Raising a 2-RDM bound without knowing the answer: two C–H σ bonds and one C–N π bond of formaldoxime with its C–H5 bond stretched to 1.50 Å

Formaldoxime (CH₃NO, SMILES C=NO), with its C–H5 bond stretched from 1.08 to 1.50 Å. Bond lengths in Å: C–N 1.26; C–H4 1.09. We keep 6 electrons in 6 localized RHF/cc-pVDZ orbitals, and freeze the other 18. Filled in the mean field: 1 = σ(C–H4), 2 = σ(C–H5), 3 = π(C–N). Empty: 4 = σ*(C–H5), 5 = π*(C–N), 6 = σ*(C–H4).

H = Σ h_pq E_pq + ½ Σ (pq|rs)(E_pq E_rs − δ_qr E_ps), where E_pq = a_p†a_q + b_p†b_q, and a and b annihilate up and down electrons. Our bounds are for this finite model, defined by these rounded integrals, with h_pq = h_qp, (pq|rs) = (qp|rs) = (rs|pq) and all others zero. Repulsion integrals under 10 were replaced by their mean field. All energies are in millihartree.
h11 = −2898, h22 = −2521, h33 = −2386, h44 = −2085, h55 = −2135, h66 = −1962, h12 = −115, h14 = −33, h16 = −309, h24 = −382, h26 = −13, h35 = −286, h46 = −10
(11|11) = 710, (11|22) = 367, (11|33) = 373, (11|44) = 383, (11|55) = 411, (11|66) = 642, (22|22) = 573, (22|33) = 343, (22|44) = 553, (22|55) = 367, (22|66) = 365, (33|33) = 514, (33|44) = 351, (33|55) = 508, (33|66) = 370, (44|44) = 576, (44|55) = 377, (44|66) = 381, (55|55) = 532, (55|66) = 404, (66|66) = 637
(12|12) = 16, (13|13) = 18, (14|14) = 21, (15|15) = 30, (16|16) = 150, (23|23) = 13, (24|24) = 159, (25|25) = 20, (26|26) = 18, (34|34) = 10, (35|35) = 153, (36|36) = 11, (45|45) = 17, (46|46) = 20, (56|56) = 19
(11|14) = −17, (11|16) = 19, (11|24) = 110, (11|26) = 34, (11|35) = 106, (22|12) = 28, (22|14) = 31, (22|16) = 76, (22|24) = 11, (22|26) = −13, (22|35) = 78, (33|16) = 75, (33|24) = 88, (33|26) = −12, (33|35) = −44, (33|46) = −28, (44|12) = 21, (44|14) = 26, (44|16) = 87, (44|26) = −14, (44|35) = 80, (55|12) = 11, (55|16) = 89, (55|24) = 102, (55|35) = −27, (55|46) = −23, (66|14) = −16, (66|24) = 111, (66|26) = 28, (66|35) = 94
(12|14) = 16, (12|16) = 20, (12|24) = 13, (12|35) = 12, (12|46) = 10, (13|15) = 23, (13|36) = 12, (13|56) = 16, (14|16) = 10, (14|46) = 14, (15|25) = 14, (15|36) = 15, (15|45) = 11, (15|56) = 21, (16|24) = 41, (16|26) = −14, (16|35) = 34, (16|46) = −14, (23|25) = 15, (23|34) = 10, (23|45) = 13, (24|35) = 36, (24|46) = −14, (25|34) = 12, (25|45) = 17, (26|46) = 15, (34|45) = 12, (36|56) = 13

We want a good lower bound on the energy E of the lowest singlet, and will compare with a trial state only at the end. The variational 2-RDM (two-electron reduced density matrix) lower bound, or bootstrap, is a semidefinite program. Its unknowns are the one- and two-body moments (expectation values), and it minimizes ⟨H⟩ under conditions that the true state meets. The moments that it finds, the minimizer, need not be those of any state. They can be taken real, and averaged over spin rotations and the changes of orbitals' signs that leave H unchanged. We start with the sum rules ⟨N⟩ = 6, ⟨E_pq N⟩ = 6⟨E_pq⟩ and ⟨S²⟩ = 0, and with ⟨O†O⟩ ≥ 0 for every O that removes two electrons (the P condition), adds two (Q) or moves one (G). At each step we try further conditions, going on to larger ones, up to a limit, if none gains much. We shortlist them by their results, and from that list keep the cheapest that gains at least three quarters as much as the best.

For orbital 1, say, α1 = a1†a1, β1 = b1†b1, α1′ = 1 − α1, n1 = E11, m1 = 2 − n1, S1 is its spin, and s1 and d1 project on single and double occupation. Numbers are computed in floating point unless they are called proved. Proved bounds are rounded outwards. Unproved energies and gains can be off by 1 in their last digit, as we round them so that they add up. Working uses the printed numbers, an expectation value given without working uses the unrounded moments, and a 0 may be a small number rounded.

Step 1. P, Q and G give −9659.384. We show a few of the moments, rounded, in units of 10⁻⁴.
moment | meaning | minimizer
n5 | electrons in π*(C–N) | 891
m3 | holes in π(C–N) | 887
n4 | electrons in σ*(C–H5) | 578
m3n5 | holes in π(C–N) times electrons in π*(C–N) | 1749
m2n4 | holes in σ(C–H5) times electrons in σ*(C–H5) | 1128
m1n6 | holes in σ(C–H4) times electrons in σ*(C–H4) | 400
S2·S3 | spin correlation of σ(C–H5) and π(C–N) | −12
S1·S3 | spin correlation of σ(C–H4) and π(C–N) | −12
S2·S4 | spin correlation of σ(C–H5) and σ*(C–H5) | −11
E53² | a pair from π(C–N) to π*(C–N) | −3956
E42² | a pair from σ(C–H5) to σ*(C–H5) | −3194
E61² | a pair from σ(C–H4) to σ*(C–H4) | −1826

Erdahl's T1 condition is ⟨O†O + OO†⟩ ≥ 0 for any sum O of products of three annihilators. The three-body terms cancel. T2 is like T1, but for products of a creator followed by two annihilators. The negative eigenvalues of the whole T1 matrix, over spin orbitals, add up to −1544 in those units, with most weight on products of the orbitals 245 (9%), 235 (8%), 234 (8%) and 345 (7%). Those of T2 add up to −7678, led by 5†35 (4%), 3†24 (3%), 2†25 (3%) and 5†24 (3%).

To find the numbered tests, we scan thousands of simple inequalities at the minimizer, and pick a few that it breaks, favouring short ones with a large estimated gain.

(1) This tests the amplitude for moving two electrons from π(C–N) and σ*(C–H5) to σ(C–H5) and π*(C–N) with the T2 operators u = b5†a3a5, v = b4†a2a5 and w = b6†a1a5, writing (u,v) for ⟨u†v + vu†⟩.
(u,u) = ⟨α3α5β5′ + α3′α5′β5⟩ = ⟨α5 − α3′α5 + α3′β5 − α5β5⟩ = 445 − 438 + 436 − 441 = 2
(v,v) = ⟨α2β4′α5 + α2′β4α5′⟩ = ⟨α5 + α2′β4 − α2′α5 − β4α5⟩ = 445 + 278 − 62 − 62 = 599
(w,w) = ⟨α1α5β6′ + α1′α5′β6⟩ = ⟨α5 − α1′α5 + α1′β6 − α5β6⟩ = 445 − 36 + 97 − 37 = 469
(u,v) = ⟨−a2†b5†b4a3⟩ = 138
(u,w) = ⟨−a3†b6†b5a1⟩ = 80
(v,w) = ⟨−a2†b6†b4a1⟩ = −1
For O = 6u − v − w, (O,O) = 36(2) + 599 + 469 − 12(138) − 12(80) + 2(−1) = −1478, which is impossible.

(2) This tests the amplitude for moving two electrons from π(C–N) and σ*(C–H5) to σ(C–H5) and π*(C–N) with the T1 operators u = a2a4b5, v = a2b4a5 and w = a3a4b4.
(u,u) = ⟨α2α4β5 + α2′α4′β5′⟩ = ⟨α2′ − α2′α4 − α2′β5 + α4β5⟩ = 287 − 286 − 65 + 62 = −2, which is already impossible
(v,v) = ⟨α2β4α5 + α2′β4′α5′⟩ = ⟨α2′ − α2′β4 − α2′α5 + β4α5⟩ = 287 − 278 − 62 + 62 = 9
(w,w) = ⟨α3α4β4 + α3′α4′β4′⟩ = ⟨α3′ − α3′α4 − α3′β4 + α4β4⟩ = 443 − 59 − 61 + 280 = 603
(u,v) = ⟨−a4†b5†b4a5⟩ = −4
(u,w) = ⟨a2†b5†b4a3⟩ = −138
(v,w) = ⟨−a2†a5†a4a3⟩ = 141
For O = 3u − 2v + w, (O,O) = 9(−2) + 4(9) + 603 − 12(−4) + 6(−138) − 4(141) = −723, which is impossible.

(3) X = α1′ + α3′ − α5 takes integer values, so X(X − 1) ≥ 0.
⟨½X(X − 1)⟩ = ⟨α5 + α1′α3′ − α1′α5 − α3′α5⟩ = 445 + 23 − 36 − 438 = −6, which is impossible.

T2′ extends T2 by letting each of its two squares add its own single annihilators, on any of the same orbitals, to O. Three sets in braces give the orbitals for each of O's three factors. Doublet or quartet limits O to that spin. We can ask that a few orbitals have a positive reduced density matrix, with only the electron numbers and spins that the other orbitals can complete. Its higher moments are new unknowns, shared with any other condition on those orbitals. Occupation probabilities are only the diagonal of a density matrix: each pattern of up and down electrons on the orbitals gets a nonnegative probability.
A condition's cost is its number of Lagrange multipliers: one for an equation or inequality, and r(r + 1)/2 for each spin block with r rows, which makes 2034 for P, Q and G. Its least eigenvalue is that of its matrix at the current minimizer, in the moments' units, with a row for each distinct product of operators. Its gain is the rise in the bound when we add it and solve again. A density matrix has a row for each allowed state. Higher moments are chosen to make the least eigenvalue as large as possible, even where kept conditions share them.
To search for good orbitals for a type of condition, we estimate the gains of many choices, solve with up to three of the most promising, and list the best. Other candidates may just take the orbitals of a numbered test. In all we solve with 24 conditions, and list 12.
condition | cost | least eigenvalue | gain
(1) alone | 1 | – | 1.117
(3) alone | 1 | – | 0.027
(2) alone | 1 | – | 0.797
(1) with any coefficients | 6 | −40 | 1.132
density matrix of {3,5} | 15 | −0.80 | 0.040
T1 on {4}{2,3}{4,5} | 24 | −53 | 0.828
occupation probabilities of {1,2,4} | 36 | −0.37 | 0.030
T1 on {2,4}{2,4}{3,5} | 39 | −55 | 1.199
quartet T2 on {4,5}†{2,4,5}{3,4,5} | 78 | −52 | 1.243
density matrix of {1,3,5} | 105 | −0.71 | 0.252
T2′ on {3,5}†{2,4}{2,4} | 139 | −50 | 1.093
T2 on {1,2,4,6}†{3,5}{3,5} | 146 | −53 | 1.513
We keep T1 on {2,4}{2,4}{3,5}, and the bound rises to −9658.185.

Step 2. From here on we mostly pick moments that have changed a lot, or that a test below depends on.
moment | meaning | last minimizer | minimizer
m2m3 | holes in σ(C–H5) times holes in π(C–N) | 246 | 141
m2n5 | holes in σ(C–H5) times electrons in π*(C–N) | 254 | 157
m3n4 | holes in π(C–N) times electrons in σ*(C–H5) | 240 | 136
S4·S6 | spin correlation of σ*(C–H5) and σ*(C–H4) | 0 | 11
E21 | an electron from σ(C–H4) to σ(C–H5) | 18 | 42

The negative eigenvalues of T1 add up to −1258, led by 156 (11%), 136 (8%), 234 (7%) and 126 (7%). Those of T2 add up to −5817, led by 3†16 (4%), 5†35 (4%), 3†24 (3%) and 5†24 (3%).

(4) This tests the amplitude for moving two electrons from σ(C–H4) and π*(C–N) to π(C–N) and σ*(C–H4) with the T2 operators u = b1†a1a6, v = b2†a3a5 and w = b3†a1a5.
(u,u) = ⟨α1β1′α6 + α1′β1α6′⟩ = ⟨α1′ − α1′β1′ − α1′α6 + β1′α6⟩ = 112 − 99 − 103 + 97 = 7
(v,v) = ⟨β2′α3α5 + β2α3′α5′⟩ = ⟨α3′ − β2′α3′ + β2′α5 − α3′α5⟩ = 428 − 45 + 41 − 423 = 1
(w,w) = ⟨α1β3′α5 + α1′β3α5′⟩ = ⟨α1′ − α1′β3′ − α1′α5 + β3′α5⟩ = 112 − 35 − 38 + 422 = 461
(u,v) = 0
(u,w) = ⟨−a6†b3†b1a5⟩ = 83
(v,w) = ⟨−a3†b3†b2a1⟩ = −60
For O = 4u − 3v − w, (O,O) = 16(7) + 9(1) + 461 − 24(0) − 8(83) + 6(−60) = −442, which is impossible.

(5) The spin of σ*(C–H5) can couple to σ*(C–H4) only while that holds one electron, and S4·S6 is −¾ in a singlet and ¼ in a triplet. So S4·S6 ≤ ¼ s6.
⟨¼ s6 − S4·S6⟩ = ¼(15) − 11 = −7.25, which is impossible.

Braces limit O to some orbitals.
We solve with 18 conditions, and list 9.
condition | cost | least eigenvalue | gain
(4) alone | 1 | – | 0.465
density matrix of {4,6} | 15 | −4.5 | 0.038
(5) for every choice of orbitals | 30 | – | 0.027
quartet T2 on {1,2,3} | 45 | −35 | 0.251
density matrix of {1,2,4} | 105 | −2.0 | 0.508
T2 on {1,2,4,6}†{3,5}{3,5} | 146 | −29 | 0.902
T2 on {1,6}†{1,6}{3,5} | 172 | −35 | 0.760
T1 on {1,3,5,6} | 220 | −28 | 0.916
T2′ on {1,6}†{1,6}{3,5} | 336 | −38 | 0.768
We keep T2 on {1,2,4,6}†{3,5}{3,5}, and the bound rises to −9657.283.

Step 3.
moment | meaning | last minimizer | minimizer
m1 | holes in σ(C–H4) | 223 | 212
n6 | electrons in σ*(C–H4) | 212 | 196
m3n4 | holes in π(C–N) times electrons in σ*(C–H5) | 136 | 107
S2·S3 | spin correlation of σ(C–H5) and π(C–N) | −28 | −35
E63² | a pair from π(C–N) to σ*(C–H4) | 158 | −82

The negative eigenvalues of T1 add up to −941, led by 156 (9%), 136 (9%), 126 (8%) and 245 (8%). Those of T2 add up to −4498, led by 3†16 (4%), 3†24 (4%), 5†16 (3%) and 5†35 (3%).

(6) This tests the amplitude for moving two electrons from σ(C–H4) and σ(C–H5) to π(C–N) with the T2 operators u = b1†a1a3, v = b6†a3a6, w = b3†a1a2 and x = b6†a1a5.
(u,u) = ⟨α1β1′α3 + α1′β1α3′⟩ = ⟨β1′ − α1′β1′ + α1′α3′ − β1′α3′⟩ = 0
(v,v) = ⟨α3α6β6′ + α3′α6′β6⟩ = ⟨α6 − α3′α6 + α3′β6 − α6β6⟩ = 12
(w,w) = ⟨α1α2β3′ + α1′α2′β3⟩ = ⟨β3′ + α1′α2′ − α1′β3′ − α2′β3′⟩ = 389
(x,x) = ⟨α1α5β6′ + α1′α5′β6⟩ = ⟨α5 − α1′α5 + α1′β6 − α5β6⟩ = 465
(u,v) = ⟨a1†b6†b1a6⟩ = 6
(u,w) = ⟨−a3†b3†b1a2⟩ = −59
(u,x) = ⟨−a3†b6†b1a5⟩ = −6
(v,w) = 0
(v,x) = ⟨a3†a6†a5a1⟩ = −79
(w,x) = ⟨−a2†b6†b3a5⟩ = 3
For O = 9u − 6v + w − x, (O,O) = 81(0) + 36(12) + 389 + 465 − 108(6) + 18(−59) − 18(−6) − 12(0) + 12(−79) − 2(3) = −1270, which is impossible.

(7) This tests the amplitude for moving a pair from σ(C–H4) to σ(C–H5) with the T1 operators u = a1b1a6, v = a2b2a6 and w = a3b3a6.
(u,u) = ⟨α1β1α6 + α1′β1′α6′⟩ = ⟨α6 + α1′β1′ − α1′α6 − β1′α6⟩ = 98 + 94 − 96 − 90 = 6
(v,v) = ⟨α2β2α6 + α2′β2′α6′⟩ = ⟨α6 + α2′β2′ − α2′α6 − β2′α6⟩ = 98 + 265 − 36 − 34 = 293
(w,w) = ⟨α3β3α6 + α3′β3′α6′⟩ = ⟨α6 + α3′β3′ − α3′α6 − β3′α6⟩ = 98 + 393 − 20 − 24 = 447
(u,v) = ⟨a2†b2†b1a1⟩ = 64
(u,w) = ⟨a3†b3†b1a1⟩ = 58
(v,w) = ⟨a3†b3†b2a2⟩ = 62
For O = 7u − v − w, (O,O) = 49(6) + 293 + 447 − 14(64) − 14(58) + 2(62) = −550, which is impossible.

We solve with 19 conditions, and list 10.
condition | cost | least eigenvalue | gain
(7) alone | 1 | – | 0.126
(6) alone | 1 | – | 0.367
(6) with any coefficients | 10 | −11 | 0.412
T1 on {1,2,3,6} | 220 | −17 | 0.373
T1 on {1,3,5,6} | 220 | −18 | 0.498
quartet T2 on {1,2,3,6} | 300 | −39 | 0.842
T2 on {1,2,6}†{1,6}{3,5} | 378 | −24 | 0.889
T1 on {1,3}{5,6}{1,2,3,4,5,6} | 606 | −23 | 1.265
quartet T2 on {1,2,3,4,5,6}†{1,5,6}{3,5,6} | 666 | −22 | 1.392
T2′ on {1,2,6}†{1,6}{3,5} | 673 | −26 | 0.900
We keep T1 on {1,3}{5,6}{1,2,3,4,5,6}, and the bound rises to −9656.018.

Step 4.
moment | meaning | last minimizer | minimizer
d4 | σ*(C–H5) doubly occupied | 260 | 265
m2n4 | holes in σ(C–H5) times electrons in σ*(C–H5) | 1085 | 1094
m2n6 | holes in σ(C–H5) times electrons in σ*(C–H4) | 139 | 98
n5n6 | electrons in π*(C–N) times electrons in σ*(C–H4) | 114 | 80
E21 | an electron from σ(C–H4) to σ(C–H5) | 40 | 62

The negative eigenvalues of T1 add up to −451, led by 355 (7%), 245 (7%), 234 (7%) and 136 (7%). Those of T2 add up to −2489, led by 3†24 (4%), 5†24 (4%), 4†24 (3%) and 2†35 (3%).

(8) This tests the amplitude for moving two electrons from π(C–N) and σ*(C–H5) to σ(C–H5) and π*(C–N) with the T2 operators u = b4†b2a4, v = b5†b3a4, w = a6†a1a4 and x = b6†b1a4.
(u,u) = ⟨β2α4β4′ + β2′α4′β4⟩ = ⟨α4 − β2′α4 + β2′β4 − α4β4⟩ = 27
(v,v) = ⟨β3α4β5′ + β3′α4′β5⟩ = ⟨α4 − β3′α4 + β3′β5 − α4β5⟩ = 614
(w,w) = ⟨α1α4α6′ + α1′α4′α6⟩ = ⟨α4 − α1′α4 + α1′α6 − α4α6⟩ = 326
(x,x) = ⟨β1α4β6′ + β1′α4′β6⟩ = ⟨α4 − β1′α4 + β1′β6 − α4β6⟩ = 330
(u,v) = ⟨−b2†b5†b4b3⟩ = 118
(u,w) = ⟨a6†b2†b4a1⟩ = 56
(u,x) = ⟨−b2†b6†b4b1⟩ = 43
(v,w) = ⟨a6†b3†b5a1⟩ = 10
(v,x) = ⟨−b3†b6†b5b1⟩ = 80
(w,x) = ⟨a1†b6†b1a6⟩ = 7
For O = 12u − 2v − 2w − x, (O,O) = 144(27) + 4(614) + 4(326) + 330 − 48(118) − 48(56) − 24(43) + 8(10) + 4(80) + 4(7) = −978, which is impossible.

(9) This tests the amplitude for moving a pair from σ(C–H4) to σ(C–H5) with the T1 operators u = a2b2a4, v = a1b1a4 and w = a3b3a4.
(u,u) = ⟨α2β2α4 + α2′β2′α4′⟩ = ⟨α4 + α2′β2′ − α2′α4 − β2′α4⟩ = 286 + 269 − 277 − 270 = 8
(v,v) = ⟨α1β1α4 + α1′β1′α4′⟩ = ⟨α4 + α1′β1′ − α1′α4 − β1′α4⟩ = 286 + 85 − 28 − 27 = 316
(w,w) = ⟨α3β3α4 + α3′β3′α4′⟩ = ⟨α4 + α3′β3′ − α3′α4 − β3′α4⟩ = 286 + 388 − 29 − 31 = 614
(u,v) = ⟨a2†b2†b1a1⟩ = 66
(u,w) = ⟨a3†b3†b2a2⟩ = 70
(v,w) = ⟨a3†b3†b1a1⟩ = 37
For O = 13u − 2v − w, (O,O) = 169(8) + 4(316) + 614 − 52(66) − 26(70) + 4(37) = −1874, which is impossible.

We solve with 32 conditions, and list 12. From a long list like this one we also drop some at random, but never the best of all.
condition | cost | least eigenvalue | gain
(9) with any coefficients | 6 | −12 | 0.184
(8) with any coefficients | 10 | −6.9 | 0.090
occupation probabilities of {1,2,6} | 36 | 0.25 | 0.000
T1 on {4}{1,2,3}{1,2,3} | 51 | −13 | 0.201
density matrix of {1,2,6} | 105 | −1.1 | 0.340
quartet T2 on {1,2,3,4,5,6}†{1,5,6}{3,5,6} | 666 | −6.8 | 0.357
quartet T2 on {1,2,3,4}†{1,3,4,6}{2,3,4,6} | 820 | −14 | 0.610
T2 on {1,2,3}†{2,3}{4,5,6} | 837 | −16 | 0.234
T1 on {1,2,4,5,6} | 875 | −21 | 0.908
density matrices of {1,2,3,4} and {1,2,4,6} | 1720 | −0.82 | 1.604
T2′ on {1,2,4,6}†{1,2}{1,2,4,6} | 1806 | −23 | 0.529
quartet T2 on {1,2,3,4,5,6}†{1,3,4,6}{2,3,4,6} | 1830 | −16 | 1.273
We keep the density matrices of {1,2,3,4} and {1,2,4,6}, and the bound rises to −9654.414.

Step 5.
moment | meaning | last minimizer | minimizer
m1m2 | holes in σ(C–H4) times holes in σ(C–H5) | 112 | 35
m1n4 | holes in σ(C–H4) times electrons in σ*(C–H5) | 109 | 40
n4n5 | electrons in σ*(C–H5) times electrons in π*(C–N) | 147 | 81
S3·S5 | spin correlation of π(C–N) and π*(C–N) | −1 | −5
E21² | a pair from σ(C–H4) to σ(C–H5) | 133 | 59

The negative eigenvalues of T1 add up to −192, led by 356 (9%), 235 (8%), 345 (8%) and 135 (8%). Those of T2 add up to −929, led by 5†35 (7%), 3†35 (6%), 2†35 (4%) and 1†35 (4%).

(10) This tests the amplitude for moving two electrons from π(C–N) and σ*(C–H5) to σ(C–H5) and π*(C–N) with the T2 operators u = b3†a3a5, v = b1†a3a6, w = b2†a3a4 and x = b3†a1a6.
(u,u) = ⟨α3β3′α5 + α3′β3α5′⟩ = ⟨α3′ − α3′β3′ − α3′α5 + β3′α5⟩ = 412 − 388 − 402 + 398 = 20
(v,v) = ⟨β1′α3α6 + β1α3′α6′⟩ = ⟨α3′ − β1′α3′ + β1′α6 − α3′α6⟩ = 412 − 19 + 78 − 12 = 459
(w,w) = ⟨β2′α3α4 + β2α3′α4′⟩ = ⟨α3′ − β2′α3′ + β2′α4 − α3′α4⟩ = 412 − 27 + 260 − 19 = 626
(x,x) = ⟨α1β3′α6 + α1′β3α6′⟩ = ⟨α1′ − α1′β3′ − α1′α6 + β3′α6⟩ = 96 − 19 − 86 + 15 = 6
(u,v) = ⟨−a6†b3†b1a5⟩ = 65
(u,w) = ⟨−a5†b2†b3a4⟩ = 96
(u,x) = ⟨a1†a6†a5a3⟩ = −4
(v,w) = ⟨−a6†b2†b1a4⟩ = −1
(v,x) = ⟨−a3†b3†b1a1⟩ = −33
(w,x) = 0
For O = 13u − 2v − 2w − x, (O,O) = 169(20) + 4(459) + 4(626) + 6 − 52(65) − 52(96) − 26(−4) + 8(−1) + 4(−33) + 4(0) = −682, which is impossible.

(11) This tests the amplitude for moving two electrons from π(C–N) and σ*(C–H5) to σ(C–H5) and π*(C–N) with the T1 operators u = a3a4b5, v = a2a4b4, w = a1a4b6 and x = a2a5b5.
(u,u) = ⟨α3α4β5 + α3′α4′β5′⟩ = ⟨α3′ − α3′α4 − α3′β5 + α4β5⟩ = 22
(v,v) = ⟨α2α4β4 + α2′α4′β4′⟩ = ⟨α2′ − α2′α4 − α2′β4 + α4β4⟩ = 10
(w,w) = ⟨α1α4β6 + α1′α4′β6′⟩ = ⟨α1′ − α1′α4 − α1′β6 + α4β6⟩ = 15
(x,x) = ⟨α2α5β5 + α2′α5′β5′⟩ = ⟨α2′ − α2′α5 − α2′β5 + α5β5⟩ = 631
(u,v) = ⟨a3†b5†b4a2⟩ = −13
(u,w) = ⟨a1†b6†b5a3⟩ = −6
(u,x) = ⟨a2†a5†a4a3⟩ = −117
(v,w) = ⟨a1†b6†b4a2⟩ = −2
(v,x) = ⟨a5†b5†b4a4⟩ = 33
(w,x) = 0
For O = 6u + 3v + 2w + x, (O,O) = 36(22) + 9(10) + 4(15) + 631 + 36(−13) + 24(−6) + 12(−117) + 12(−2) + 6(33) + 4(0) = −269, which is impossible.

We solve with 20 conditions, and list 12.
condition | cost | least eigenvalue | gain
(11) alone | 1 | – | 0.024
(10) alone | 1 | – | 0.106
(11) with any coefficients | 10 | −5.6 | 0.041
occupation probabilities of {1,2,5} | 36 | 0.39 | 0.000
quartet T2 on {2,3,4,5} | 300 | −7.6 | 0.037
T2′ on {1,6}†{1,3,5}{3,5,6} | 744 | −4.4 | 0.110
T2 on {1,2,3}†{1,3}{4,5,6} | 837 | −4.4 | 0.166
density matrix of {1,3,5,6} | 860 | −0.24 | 0.387
all of T1 | 2695 | −13 | 0.754
quartet T2 | 4095 | −13 | 0.775
T2′ on {1,2,3,5,6} | 10455 | −12 | 0.462
T2′ on {1,2,3,4,5,6}†{3,4,5,6}{1,3,4,5,6} | 14076 | −25 | 1.117
We keep T2′ on {1,2,3,4,5,6}†{3,4,5,6}{1,3,4,5,6}, and the bound rises to −9653.297.

We stop here, as the conditions have grown too costly.

How much is still missing? The bound has risen by 6.087, while the sum of T2's negative eigenvalues, in units of 10⁻⁴, has gone from −7678 to −62. But that sum can't see what T2 itself misses, so a small one doesn't mean a small gap. To know, we need an upper bound.
A configuration lists the number of electrons in each orbital. The upper bound comes from a trial state, here the lowest singlet eigenvector, at −9652.964. Its main configurations, with their weights rounded down, are 222000 92.4%, 220020 3.6%, 202200 2.3%, 022002 0.63%, 211110 0.31%, 121011 0.15%. So the gap was 6.420 and is now 0.333, with 95% of it closed.

These five additions cost 16587. Leaving out each addition in turn would lose 0.000, 0.000, 0.000, 0.228 and 1.117. So T1 on {1,3}{5,6}{1,2,3,4,5,6}, for one, could now be dropped. For comparison, P, Q and G would leave 1.086 with all of T1 at a cost of 2695, or 0.105 with all of T2′ at a cost of 30201.

For the conditions that we kept, the Lagrange multipliers write H as a constant plus terms with nonnegative expectation values (a sum-of-squares certificate, too long to print). Rounding them and the trial state, checking in exact arithmetic and rounding the result outwards proves −9653.298 ≤ E ≤ −9652.964.
Evaluating the certificate in the trial state shows where the remaining gap is, rounded so as to add up: 0.007 in P, 0.007 in Q, 0.078 in G, 0.058 in the density matrices of {1,2,3,4} and {1,2,4,6} and 0.183 in T2′ on {1,2,3,4,5,6}†{3,4,5,6}{1,3,4,5,6}. The other conditions have under 0.001 each.